Weighted clusters for the transverse-field Ising ferromagnet on a modulated simple cubic lattice, J = (−1, −0.6, −0.5), h = 2

Spins 1/2 with Pauli matrices X, Y, Z sit on an infinite simple cubic lattice with a periodic pattern of couplings. Its 3D cell has four sites (A1 to A4), and A1(1,0,0) is A1 shifted by (1,0,0) cells. Each cell's twelve bonds form three symmetry classes:
class 1, J₁ = −1: A1–A2, A1–A4, A2–A3, A3–A4 (making squares)
class 2, J₂ = −0.6: A1–A1(1,0,0), A2–A2(1,0,0), A3–A3(1,0,0), A4–A4(1,0,0) (making chains)
class 3, J₃ = −0.5: A1–A2(0,0,1), A1–A4(0,1,0), A2–A3(0,1,0), A3–A4(0,0,−1) (making squares)
H = Σ J ZᵢZⱼ − h Σ Xᵢ counts each bond once, with h = 2. Bound the ground-state energy per site, e.

Bounds are rounded outwards (lower ones down, upper ones up). Unless stated otherwise, gaps and percentages come from the printed numbers.

Let z₁, z₂, z₃ be the means of ⟨ZZ⟩ over each class and x that of ⟨X⟩ over the sites. Then e = −z₁ − 0.6 z₂ − 0.5 z₃ − 2x. A site's X term anticommutes with its half of its bonds, of norm 2.1. Their squares add, so e ≥ −√(2² + 2.1²) ≥ −2.9000.

Any state bounds e from above. These repeat a unit along the given cell vectors, perhaps with commuting or disjoint gates on top, so that interval arithmetic can evaluate them on the infinite lattice.
optimized unit | repeated by | e ≤
four unentangled spins | (1,0,0) (0,1,0) (0,0,1) | −2.5761
four spins with 12 commuting gates exp(−iθSᶻSᶻ), one a bond, in local axes | (1,0,0) (0,1,0) (0,0,1) | −2.5823
one 16-site cluster | (3,0,−1) (1,0,1) (0,1,0) | −2.5812
one 16-site cluster joined by three 4-site and two 2-site gates | (3,0,−1) (1,0,1) (0,1,0) | −2.5821

For Anderson's cluster bound, spread one cell's total couplings, −4 for z₁, −2.4 for z₂, −2 for z₃ and −8 for x, over the matching terms in a cluster, to make an operator W. Averaged over its symmetry copies, ⟨W⟩ = 4e in the ground state, so e ≥ λ/4 for its lowest eigenvalue λ. The weights can be tuned, and other terms added with weights that cancel over equivalent places, since neither changes that average. These are five of 38 clusters tried with tuned weights, each the best trade-off of bound and simplicity in its size range, except II, picked as a weaker contrast:
I, A1 with its six neighbours: A1, A1(1,0,0), A1(−1,0,0), A2, A4, A2(0,0,1), A4(0,1,0)
II, a square with four of its 16 neighbours: A1, A2, A2(1,0,0), A1(1,0,0), A3(0,1,0), A4(0,1,0), A3(1,1,0), A4(1,1,0)
III, A1 with its six neighbours and two further sites: A1, A1(1,0,0), A1(−1,0,0), A2, A4, A2(0,0,1), A4(0,1,0), A1(0,1,0), A1(0,0,1)
IV, A1 with its six neighbours and four further sites: A1, A1(1,0,0), A1(−1,0,0), A2, A4, A2(0,0,1), A4(0,1,0), A2(1,0,0), A2(−1,0,0), A4(1,0,0), A4(−1,0,0)
V, a class-1 bond with its ten neighbours: A1, A2, A3, A4, A3(0,1,0), A4(0,1,0), A1(0,0,−1), A2(0,0,1), A1(1,0,0), A1(−1,0,0), A2(1,0,0), A2(−1,0,0)

The table has certified lower bounds on e, with the number of free weights in brackets. The gap is from a row's best bound to the best trial state's energy, relative to that energy's magnitude, 2.5823.
cluster | sites | bonds by class | equal weights | tuned weights | added pair terms | added three-site terms | gap | seconds
I | 7 | 2+2+2 | −2.7873 | −2.5992 (3) | none free | none free | 0.65% | 0.4
II | 8 | 4+4+4 | −2.6071 | none free | none free | none free | 0.96% | 0.3
III | 9 | 4+2+2 | −2.7401 | −2.5930 (5) | −2.5911 (10) | −2.5910 (24) | 0.34% | 0.9
IV | 11 | 6+6+2 | −2.6620 | −2.5893 (6) | −2.5870 (19) | −2.5866 (88) | 0.17% | 45
V | 12 | 7+4+4 | −2.6950 | −2.5871 (9) | −2.5848 (34) | not run | 0.097% | 12
On V, tuned weights close 96% of the gap from −2.6950 and added pair terms 2.0%. The 7 sites of I beat the 8 of II by 0.0079.

Number the sites of III from 1 to 9. Each row's terms share its weight evenly.
for | terms | equal weight | mean in a ground state of that W | tuned weight
z₁ | 1–4, 1–5 | −2 | 0.706 | −3.6
z₁ | 6–9, 7–8 | −2 | 0.618 | −0.4
z₂ | 1–2, 1–3 | −2.4 | 0.762 | −2.4
z₃ | 1–6, 1–7 | −2 | 0.783 | −2
x | 1 | −8/9 | 0.241 | −4
x | 2, 3 | −16/9 | 0.633 | −1.1
x | 4, 5 | −16/9 | 0.697 | −1.7
x | 6, 7 | −16/9 | 0.557 | −1.1
x | 8, 9 | −16/9 | 0.759 | −0.1
Equal weights let x be 0.241 on site 1 but 0.759 on the equivalent site 8. Tuning gives these two terms the weights −4.0 and −0.050, and both means become 0.518 in a mixture of the tuned W's lowest states. With these rounded weights, interval Cholesky factorization proves W ≥ −10.3768, so e ≥ −2.5942. The table's −2.5930 comes from a separate certificate, with the weights tuned to seven decimals.

That optimum still tells apart operators that the lattice makes equivalent. Added terms equalize the sets (a) and (b) in turn, each the best of up to four tried, using two of the five further free weights.
set | added terms | mean just before its turn | weight
(a) | Z₁Z₈, Z₁Z₉ | 0.717 | −1.56
(a) | Z₄Z₆, Z₅Z₇ | 0.732 | 1.56
(b) | Y₁Y₈, Y₁Y₉ | −0.012 | −0.37
(b) | Y₄Y₆, Y₅Y₇ | 0.005 | 0.37
The nine earlier weights are now −3.8, −0.2, −2.4, −2, −4.82, −1.12, −0.97, −0.25, −0.84. With this rounding, W ≥ −10.3649, so e ≥ −2.5913, a gain of 0.0029. With unrounded weights, the two steps bring 51% and 49% of the gain. The table's −2.5911 comes from a separate certificate, with all ten free weights tuned to seven decimals.

The best lower bound is the table's entry for V with added pair terms, whose certificate isn't printed. So −2.5848 ≤ e ≤ −2.5823, which is 0.0062 to 0.0087 below the unentangled state's −2.5761. Quantum Monte Carlo on 1440 sites at temperature 1/10 gives an uncertified −2.5813 ± 0.0007, which is 0.001 above the upper bound, but within twice its error of it.
uncertified mean | optimum of cluster V | best trial state | difference × coefficient in e
z₁ | 0.7601 | 0.7670 | −0.0069
z₂ | 0.7550 | 0.7625 | −0.0045
z₃ | 0.7539 | 0.7616 | −0.0039
x | 0.4973 | 0.4885 | 0.0176
The last column adds up to 0.0023, which differs from cluster V's gap of 0.0025 owing to rounding.

Retuning cluster IV, without added terms, at other values of h gives these bounds, beside its uncertified means:
h | e ≥ | z₁ | z₂ | z₃ | x
0.5 | −2.1299 | 0.99 | 0.99 | 0.99 | 0.12
1 | −2.2198 | 0.94 | 0.94 | 0.94 | 0.24
1.5 | −2.3715 | 0.87 | 0.87 | 0.87 | 0.37
2.5 | −2.8840 | 0.58 | 0.55 | 0.57 | 0.67
3 | −3.2607 | 0.40 | 0.35 | 0.37 | 0.82
4 | −4.1538 | 0.22 | 0.16 | 0.18 | 0.94
Used as a trial state at another h, the original ground state has energy e + (−x)(h − 2), which can't be below that row's bound. Since e ≤ −2.5823, h = 2.5 gives x ≤ (−2.8840 + 2.5823)/(−0.5) ≤ 0.604 and h = 1.5 gives x ≥ (−2.3715 + 2.5823)/0.5 ≥ 0.421.